Covering a molecule with small reduced density matrices: 9 electrons in 7 orbitals of AlCl⁻ at 2.48 Å

AlCl⁻, with its nuclei 2.48 Å apart along z. We keep 9 electrons in 7 localized ROHF/cc-pVDZ orbitals of the doublet, and freeze the other 22. Filled in the mean field: 1 = sp(Cl), 2 = s(Al), 3 = py(Cl), 4 = σ(Al–Cl). Half filled: 5 = px(Al). Empty: 6 = py(Al), 7 = σ*(Al–Cl).

H = Σ h_pq E_pq + ½ Σ (pq|rs)(E_pq E_rs − δ_qr E_ps), where E_pq = a_p†a_q + b_p†b_q, and a and b annihilate up and down electrons. Our bounds are for this finite model, defined by these rounded integrals, with h_pq = h_qp, (pq|rs) = (qp|rs) = (rs|pq) and all others zero. Repulsion integrals under 4 were replaced by their mean field. All energies are in millihartree.
h11 = −3420, h22 = −1880, h33 = −3012, h44 = −3372, h55 = −1633, h66 = −1744, h77 = −2003, h12 = 18, h14 = −331, h17 = 43, h24 = −110, h27 = −267, h36 = 167, h47 = 328
(11|11) = 630, (11|22) = 156, (11|33) = 487, (11|44) = 412, (11|55) = 165, (11|66) = 176, (11|77) = 241, (22|22) = 345, (22|33) = 177, (22|44) = 220, (22|55) = 283, (22|66) = 307, (22|77) = 290, (33|33) = 498, (33|44) = 457, (33|55) = 180, (33|66) = 198, (33|77) = 262, (44|44) = 598, (44|55) = 215, (44|66) = 235, (44|77) = 329, (55|55) = 269, (55|66) = 255, (55|77) = 250, (66|66) = 310, (66|77) = 272, (77|77) = 308
(13|13) = 81, (14|14) = 21, (16|16) = 4, (17|17) = 15, (24|24) = 5, (25|25) = 59, (26|26) = 67, (27|27) = 50, (34|34) = 53, (36|36) = 12, (37|37) = 8, (47|47) = 53, (56|56) = 16, (57|57) = 15, (67|67) = 19
(11|12) = 6, (11|14) = −6, (11|17) = 38, (11|27) = 38, (11|36) = −56, (11|47) = −88, (22|12) = −5, (22|17) = −20, (22|27) = −14, (22|36) = 16, (22|47) = 34, (33|14) = 32, (33|24) = 7, (33|27) = 44, (33|36) = −48, (33|47) = −80, (44|12) = −8, (44|14) = 43, (44|17) = −24, (44|24) = 17, (44|27) = 60, (44|36) = −30, (44|47) = −89, (55|12) = −4, (55|17) = −15, (55|27) = 5, (55|36) = 10, (55|47) = 22, (66|12) = −6, (66|14) = 4, (66|17) = −18, (66|24) = 5, (66|27) = 11, (66|36) = 15, (66|47) = 25, (77|12) = −7, (77|14) = 10, (77|17) = −20, (77|24) = 11, (77|27) = 21, (77|47) = 5
(12|27) = −4, (13|16) = −18, (13|26) = 5, (13|34) = 38, (13|37) = −5, (13|46) = −4, (13|67) = 5, (14|17) = −13, (14|36) = −4, (14|47) = −14, (16|34) = −9, (17|36) = −4, (17|47) = −4, (23|26) = 7, (24|27) = 14, (24|47) = 5, (25|57) = 8, (26|34) = 10, (26|37) = 6, (26|67) = 13, (34|37) = −11, (34|67) = 12, (36|47) = 18, (37|46) = 4, (45|57) = 4, (46|67) = 5

We want to raise a lower bound on the energy E of the lowest doublet by treating small clusters of orbitals exactly. Which clusters should they be, and how much does it matter that they agree where they overlap? The variational 2-RDM (two-electron reduced density matrix) lower bound, or bootstrap, is a semidefinite program. Its unknowns are the one- and two-body moments (expectation values), and it minimizes ⟨H⟩ under conditions that the true state meets. The moments that it finds, the minimizer, need not be those of any state. They can be taken real, and averaged over spin rotations and the changes of orbitals' signs that leave H unchanged. For an open shell, averaging over rotations makes the program smaller but the bound weaker. We start with the sum rules ⟨N⟩ = 9, ⟨E_pq N⟩ = 9⟨E_pq⟩ and ⟨S²⟩ = ¾, and with ⟨O†O⟩ ≥ 0 for every O that removes two electrons (the P condition), adds two (Q) or moves one (G). At each step we try several further conditions, and keep the cheapest that gains at least half as much as the best.

For orbital 1, say, α1 = a1†a1, β1 = b1†b1, α1′ = 1 − α1, n1 = E11, m1 = 2 − n1, q1 = n1 − 1, S1 is its spin, and z1 and s1 project on zero and single occupation. A configuration lists the number of electrons in each orbital. The upper bound comes from a truncated configuration-interaction (CI) trial state, here CI in the configurations 2222100, 2022120, 2022102, 2220102, 2211111, 2122101, 2121120, 2112111, 1221102, 2212110, 2121102 and 1212111, at −14004.937. Its main configurations, with their weights rounded down, are 2222100 96.6%, 2022120 2.2%, 2022102 0.49%, 2220102 0.18%, 2122101 0.11%, 2211111 0.10%. We build several such states with the help of full CI, which is affordable here, and pick one with a small error. Full CI also guides the search, by showing how much is left to gain. Numbers are computed in floating point unless they are called proved. Proved bounds are rounded outwards. Unproved energies and gains can be off by 1 in their last digit, as we round them so that they add up. Working uses the printed numbers, an expectation value given without working uses the unrounded moments, and a 0 may be a small number rounded.

Step 1. P, Q and G give −14009.406, which leaves a gap of 4.469. We show a few of the moments, rounded, in units of 10⁻⁴. We mostly pick ones that differ a lot from the trial state's, or that a test below depends on.
moment | meaning | trial state | minimizer
n6 | electrons in py(Al) | 477 | 782
s5 | px(Al) singly occupied | 10000 | 9860
z2 | s(Al) empty | 274 | 344
S2·S5 | spin correlation of s(Al) and px(Al) | −8 | 110
E41 | an electron from sp(Cl) to σ(Al–Cl) | 13 | 52
E62² | a pair from s(Al) to py(Al) | −2950 | −3235
E52E75 | electrons from s(Al) to px(Al) and from px(Al) to σ*(Al–Cl) | −484 | −1115
Against the trial state, the minimizer changes the terms of H that move no electrons by +8.20. Among the others, it saves most on moving an electron from sp(Cl) to σ(Al–Cl) (−2.00), then a pair from s(Al) to py(Al) (−1.91), then an electron from s(Al) to σ*(Al–Cl) (−1.73).

Erdahl's T1 condition is ⟨O†O + OO†⟩ ≥ 0 for any sum O of products of three annihilators. The three-body terms cancel. T2 is like T1, but for products of a creator followed by two annihilators. The negative eigenvalues of the whole T1 matrix, over spin orbitals, add up to −1122 in those units, with most weight on products of the orbitals 256 (27%), 267 (14%), 247 (8%) and 227 (8%). Those of T2 add up to −4868, led by 2†25 (9%), 7†57 (5%), 2†47 (4%) and 7†27 (4%).

To find the numbered tests, we scan thousands of simple inequalities at the minimizer, and pick a few that it breaks, favouring short ones with a large estimated gain.

T2′ extends T2 by letting each of its two squares add its own single annihilators, on any of the same orbitals, to O.
(1) This tests the amplitude for moving an electron from s(Al) to σ*(Al–Cl) with the T2′ operators u = a2E25, v = m2a5 and w = E75a2, writing (u,v) for ⟨u†v + vu†⟩.
(u,u) = ⟨m2 − z2 − 2 S2·S5⟩ = 704 − 344 − 2(110) = 140
(v,v) = ⟨m2 + 2 z2⟩ = 704 + 2(344) = 1392
(w,w) = ⟨1 − ½ m2 + q5 − ½ n7 − ½ m2q5 + ½ m2n7 − ½ q5n7 − 2 S5·S7⟩ = 10000 − ½(704) + (−104) − ½(246) − ½(18) + ½(423) − ½(103) − 2(−49) = 9670
(u,v) = ⟨½ m2 + z2⟩ = ½(704) + 344 = 696
(u,w) = ⟨½ E72m2 + E52E75⟩ = ½(−5) + (−1115) = −1117.5
(v,w) = ⟨−½ E72m2 + ½ E52E75⟩ = −½(−5) + ½(−1115) = −555
For O = 9u − 4v + w, (O,O) = 81(140) + 16(1392) + 9670 − 72(696) + 18(−1117.5) − 8(−555) = −22505, which is impossible. The trial state gives 5599.

(2) W = S2·S3 − S2·S5 vanishes unless s(Al) has an unpaired electron. If only orbital 3 has one too, W ≥ −¾, and if only 5 has, W ≥ −¼. If both have, W is 0 in the quartet and ±½√3 in the doublets. So, rounding down, W ≥ −⅞ s2.
⟨⅞ s2 + S2·S3 − S2·S5⟩ = ⅞(17) + (−7) − 110 ≈ −102, which is impossible. The trial state gives 27.2.

We can ask that a few orbitals have a positive reduced density matrix, with only the electron numbers and spins that the other orbitals can complete. Its higher moments are new unknowns, shared with any other condition on those orbitals.
A condition's cost is its number of Lagrange multipliers: one for an equation or inequality, and r(r + 1)/2 for each spin block with r rows, which makes 3724 for P, Q and G. Its least eigenvalue is that of its matrix at the current minimizer, in the moments' units, with a row for each distinct product of operators. Its gain is the rise in the bound when we add it and solve again. A density matrix has a row for each allowed state. Higher moments are chosen to make the least eigenvalue as large as possible, even where kept conditions share them.
We rank the small sets of orbitals by an estimate of their gain, and try the leading ones and a few others. Once we have kept two sets of four orbitals, we rank only sets of three, and try a set of four only if a test points to it or it was a runner-up in the last step.
condition | cost | least eigenvalue | gain
density matrix of {2,3,5} | 104 | −13 | 0.349
density matrix of {2,4,5} | 104 | −16 | 0.513
density matrix of {2,4,7} | 104 | −2.7 | 0.741
density matrix of {2,5,7} | 104 | −20 | 1.389
density matrix of {3,4,5} | 104 | −0.35 | 0.003
density matrix of {2,4,5,7} | 847 | −6.0 | 2.828
density matrix of {2,5,6,7} | 847 | −5.8 | 2.930
We keep the density matrix of {2,5,6,7}, and the gap falls to 1.539.

Braces limit O to some orbitals. Doublet or quartet limits O to that spin. An independent density matrix keeps its higher moments to itself, which matters only if it has two or more orbitals in common with another. Three-positivity is ⟨O†O⟩ ≥ 0 for every O with terms of degree one and three, with the three-body moments as new unknowns.
How much of that density matrix was needed? Each of these follows from it, and is tried in its place.
condition | cost | least eigenvalue | gain | part of its gain
T1 on {2,5,6,7} | 220 | −144 | 1.443 | 49%
quartet T2 on {2,5,6,7} | 300 | −40 | 0.203 | 7%
density matrices of {2,5,6}, {2,5,7}, {2,6,7} and {5,6,7} | 416 | −20 | 2.150 | 73%
independent density matrices of {2,5,6}, {2,5,7}, {2,6,7} and {5,6,7} | 416 | – | 2.048 | 70%
T2′ on {2,5,6,7} | 2928 | −226 | 2.462 | 84%
T1 on {2,5,6,7} plus T2′ on {2,5,6,7} | 3148 | – | 2.533 | 86%
three-positivity on {2,5,6,7} | 5732 | −134 | 2.707 | 92%

Step 2.
moment | meaning | trial state | minimizer
n6 | electrons in py(Al) | 477 | 552
q5 | excess electrons in px(Al) | 0 | −24
s5 | px(Al) singly occupied | 10000 | 9972
E74 | an electron from σ(Al–Cl) to σ*(Al–Cl) | −4 | 120
E42q5 | an electron from s(Al) to σ(Al–Cl), times excess electrons in px(Al) | 0 | 45

(3) This tests the amplitude for moving an electron from s(Al) to σ(Al–Cl) with the T1 operators u = a2a5b5 and v = a4a5b5.
(u,u) = ⟨α2α5β5 + α2′α5′β5′⟩ = ⟨½ + ½ q5 − ½ s5 − ½ m2q5⟩ = 5000 + ½(−24) − ½(9972) − ½(1) = 1.5
(v,v) = ⟨α4α5β5 + α4′α5′β5′⟩ = ⟨½ + ½ q5 − ½ s5 − ½ m4q5⟩ = 5000 + ½(−24) − ½(9972) − ½(−1) = 2.5
(u,v) = ⟨−a4†a2 + a4†a2α5 + a4†a2β5⟩ = ⟨½ E42q5⟩ = ½(45) = 22.5
For O = u − v, (O,O) = 1.5 + 2.5 − 2(22.5) = −41, which is impossible. The trial state gives 0.

(4) This tests the amplitude for moving two electrons from px(Al) to σ(Al–Cl) and σ*(Al–Cl) with the T2′ operators u = E75a5, v = q5a4 and w = a4E42.
(u,u) = ⟨½ + ½ q5 − ½ s5 − ½ q5n7⟩ = 5000 + ½(−24) − ½(9972) − ½(−1) = 2.5
(v,v) = ⟨1 − s5⟩ = 10000 − 9972 = 28
(w,w) = ⟨m4 − z4 − 2 S2·S4⟩ = 89 − 25 − 2(−14) = 92
(u,v) = ⟨−E45E75⟩ = 15
(u,w) = 0
(v,w) = ⟨E42q5⟩ = 45
For O = 3u − 2v + w, (O,O) = 9(2.5) + 4(28) + 92 − 12(15) + 6(0) − 4(45) = −133.5, which is impossible. The trial state gives 47.

condition | cost | least eigenvalue | gain if independent | gain
density matrix of {2,4,5} | 104 | −1.7 | 0.057 | 0.061
density matrix of {2,4,7} | 104 | −1.0 | 0.202 | 0.249
density matrix of {4,5,6} | 104 | 0.08 | 0.000 | 0.000
density matrix of {4,5,7} | 104 | −0.86 | 0.032 | 0.033
density matrix of {2,4,5,7} | 847 | −0.71 | 0.371 | 0.401
density matrix of {2,4,6,7} | 847 | −0.39 | 0.277 | 0.371
We keep the density matrix of {2,4,7}, and the gap falls to 1.290.

Step 3.
moment | meaning | trial state | minimizer
n6 | electrons in py(Al) | 477 | 529
q5 | excess electrons in px(Al) | 0 | −8
S4·S5 | spin correlation of σ(Al–Cl) and px(Al) | 0 | −20
E41 | an electron from sp(Cl) to σ(Al–Cl) | 13 | 30
E45E75 | electrons from px(Al) to σ(Al–Cl) and from px(Al) to σ*(Al–Cl) | 0 | −11

The negative eigenvalues of T1 add up to −128, led by 267 (23%), 467 (15%), 255 (12%) and 455 (8%). Those of T2 add up to −539, led by 4†45 (5%), 2†47 (4%), 7†57 (4%) and 2†25 (4%).

(5) This tests the amplitude for moving two electrons from px(Al) to σ(Al–Cl) and σ*(Al–Cl) with the T2′ operators u = E75a5, v = q5a4 and w = q5a1.
(u,u) = ⟨½ + ½ q5 − ½ s5 − ½ q5n7⟩ = 5000 + ½(−8) − ½(9985) − ½(6) = 0.5
(v,v) = ⟨1 − s5⟩ = 10000 − 9985 = 15
(w,w) = ⟨1 − s5⟩ = 10000 − 9985 = 15
(u,v) = ⟨−E45E75⟩ = 11
(u,w) = ⟨−E15E75⟩ = −5
(v,w) = 0
For O = 4u − 2v + w, (O,O) = 16(0.5) + 4(15) + 15 − 16(11) + 8(−5) − 4(0) = −133, which is impossible. The trial state gives 0.

condition | cost | least eigenvalue | gain if independent | gain
density matrix of {2,4,5} | 104 | −0.88 | 0.024 | 0.030
density matrix of {3,5,6} | 104 | −0.65 | 0.011 | 0.027
density matrix of {3,6,7} | 104 | 0 | 0.001 | 0.002
density matrix of {4,5,7} | 104 | −0.66 | 0.012 | 0.071
density matrix of {1,4,5,7} | 847 | −0.21 | 0.030 | 0.077
density matrix of {2,4,5,7} | 847 | −0.41 | 0.139 | 0.152
density matrix of {2,4,6,7} | 847 | −0.23 | 0.053 | 0.122
The last addition has raised the gain of the density matrix of {4,5,7} from 0.033 to 0.071. We keep the density matrix of {2,4,5,7}, and the gap falls to 1.138.

Step 4.
moment | meaning | trial state | minimizer
m3 | holes in py(Cl) | 18 | 35
m4 | holes in σ(Al–Cl) | 57 | 78
n7 | electrons in σ*(Al–Cl) | 171 | 201
E41 | an electron from sp(Cl) to σ(Al–Cl) | 13 | 28
E74 | an electron from σ(Al–Cl) to σ*(Al–Cl) | −4 | 124
Against the trial state, the minimizer changes the terms of H that move no electrons by +3.10. Among the others, it saves most on moving an electron from sp(Cl) to σ(Al–Cl) (−0.78), then an electron from σ(Al–Cl) to σ*(Al–Cl) (−0.63), then a pair from σ(Al–Cl) to σ*(Al–Cl) (−0.52).

condition | cost | least eigenvalue | gain if independent | gain
density matrix of {1,4,5} | 104 | −0.01 | 0.000 | 0.000
density matrix of {1,4,7} | 104 | 0 | 0.001 | 0.001
density matrix of {3,5,6} | 104 | −0.65 | 0.011 | 0.018
density matrix of {2,4,6,7} | 847 | −0.07 | 0.023 | 0.094
We keep the density matrix of {2,4,6,7}, and the gap falls to 1.044.

In one more step we solve with 3 conditions, but the one that we would keep narrows the gap by under 1%. We stop without it.

These four additions cost 2645. Leaving out each addition in turn would lose 0.383, 0.000, 0.124 and 0.094. So the density matrix of {2,4,7} could now be dropped. For comparison, P, Q and G would leave 1.472 with the density matrices of all triples at a cost of 3640, or 1.821 with all of T1 at a cost of 6958, or 0.857 with all of T2′ at a cost of 74781.

For the member of the multiplet with Sz = S, which S₊ annihilates, instead of the average over rotations, P, Q and G alone would cost 10675 and leave an energy gap of 2.025.

For the conditions that we kept, the Lagrange multipliers write H as a constant plus terms with nonnegative expectation values (a sum-of-squares certificate, too long to print). Rounding them and the trial state, checking in exact arithmetic and rounding the result outwards proves −14005.982 ≤ E ≤ −14004.937.
Evaluating the certificate in the trial state shows where the remaining gap is, rounded so as to add up: 0.041 in P, 0.338 in Q, 0.519 in G, 0.040 in the density matrix of {2,5,6,7}, 0.001 in the density matrix of {2,4,7}, 0.078 in the density matrix of {2,4,5,7} and 0.027 in the density matrix of {2,4,6,7}. Full CI gives −14005.735, so 0.798 of the gap is the trial state's own error.